A spin glass with local fields on the square lattice, repeating every 25 sites

The infinite square lattice consists of the integer points (x, y), with metric R² = x² + y². Spins σ = ±1 have H = −Σ J σσ′ − Σ η σ, with bonds on the pairs at R² = 1. The couplings have periods (5,0) and (0,5). Counting x from 0 along each row, the rows y = 0 to 4 of a cell are abcde, fghij, klmno, pqrst, uvwxy. Two letters name a bond, which may cross into the next cell. Unless listed, J = 1 and η = 0.

Sample 1: J = −1 on no; η = −1 on q; η = 1 on j, y; η = −2 on k, r; η = 2 on p.
Sample 2: J = −1 on de, fj, ko, lm, no; η = −1 on n, s; η = 1 on c; η = −2 on b; η = 2 on d, e, g, q.
Sample 3: J = −1 on in; η = −1 on q, v; η = 1 on p; η = −2 on o, y; η = 2 on c, d, h, j.
Sample 4: J = −1 on bg, cd, ch, cw, de, di, qr; η = −1 on t, x; η = 1 on v; η = −2 on c, o, r, w; η = 2 on j, l.

Bound each sample's ground-state energy per cell, E₀, over all configurations of the infinite lattice.

Per cell, E = −S + 2W, where S is the sum of the strengths |J| and |η|, and W is that sum over the broken (positive) terms. A loop with a negative product of J, or a path [a…b] with a negative product of J and its two end fields, must break one of these terms. If such loops and paths are weighted so that those through each term add to at most its strength, their total weight is at most W. Those tried here repeat no letter, paths have at most 6 terms, and loops must close in the infinite lattice.

Sample 1 has S = 59. Its shortest candidates have 3 terms ([kp], [pq]), and the best weights give W ≥ 2. Breaking kp, pq in every cell would pay for these, but gives ijon no break. Allowing up to 4, 5 terms (7, 21 candidates) gives 4, 5.
The certificate puts weight 1 on [kp], [pq], ijon, [jfk], [rsxy]. So E₀ ≥ −59 + 2·5 = −49.
Setting σ = −1 on the whole cell breaks no, j, p, y (a single letter is a field), so W = 5 and E₀ = −49. The shortest loops and paths proved 40% of W.

Sample 2 has S = 63. Its shortest candidates have 3 terms ([bc], [bg], [de]), and the best weights give W ≥ 3. Breaking bc, bg, de in every cell would pay for these, but gives aejf no break. Allowing up to 4, 5 terms (18, 41 candidates) gives 8, 9.
The certificate puts weight 1 on [bg], [bc], [de], aejf, ghml, ijon, kotp, [dxs], [nsrq]. So E₀ ≥ −63 + 2·9 = −45.
Setting σ = +1 on the whole cell breaks de, fj, ko, lm, no, b, n, s, so W = 9 and E₀ = −45. The shortest loops and paths proved 33% of W.

Sample 3 has S = 65. Its shortest candidates have 3 terms ([jo], [pq]), and the best weights give W ≥ 2. Breaking jo, pq in every cell would pay for these, but gives hinm no break. Allowing up to 4, 5 terms (15, 38 candidates) gives 6, 7.
The certificate puts weight 1 on [jo], [pq], hinm, [cbv], [dxy], [dey], [jfko]. So E₀ ≥ −65 + 2·7 = −51.
Setting σ = +1 on the whole cell breaks in, o, q, v, y, so W = 7 and E₀ = −51. The shortest loops and paths proved 29% of W.

Sample 4 has S = 65. Its shortest candidates have 3 terms ([cw], [jo], [vw]), and the best weights give W ≥ 3. Breaking cw, jo, vw in every cell would pay for these, but gives abgf no break. Allowing up to 4, 5 terms (18, 39 candidates) gives 9, 10.
The certificate puts weight 1 on [cw], [jo], abgf, cdih, deyx, qrwv, [cbv], [lmr], [jfko], [lkpt]. So E₀ ≥ −65 + 2·10 = −45.
Setting σ = +1 only on d breaks bg, ch, cw, dx, qr, j, l, v, so W = 10 and E₀ = −45. The shortest loops and paths proved 30% of W.

All this took 2 s.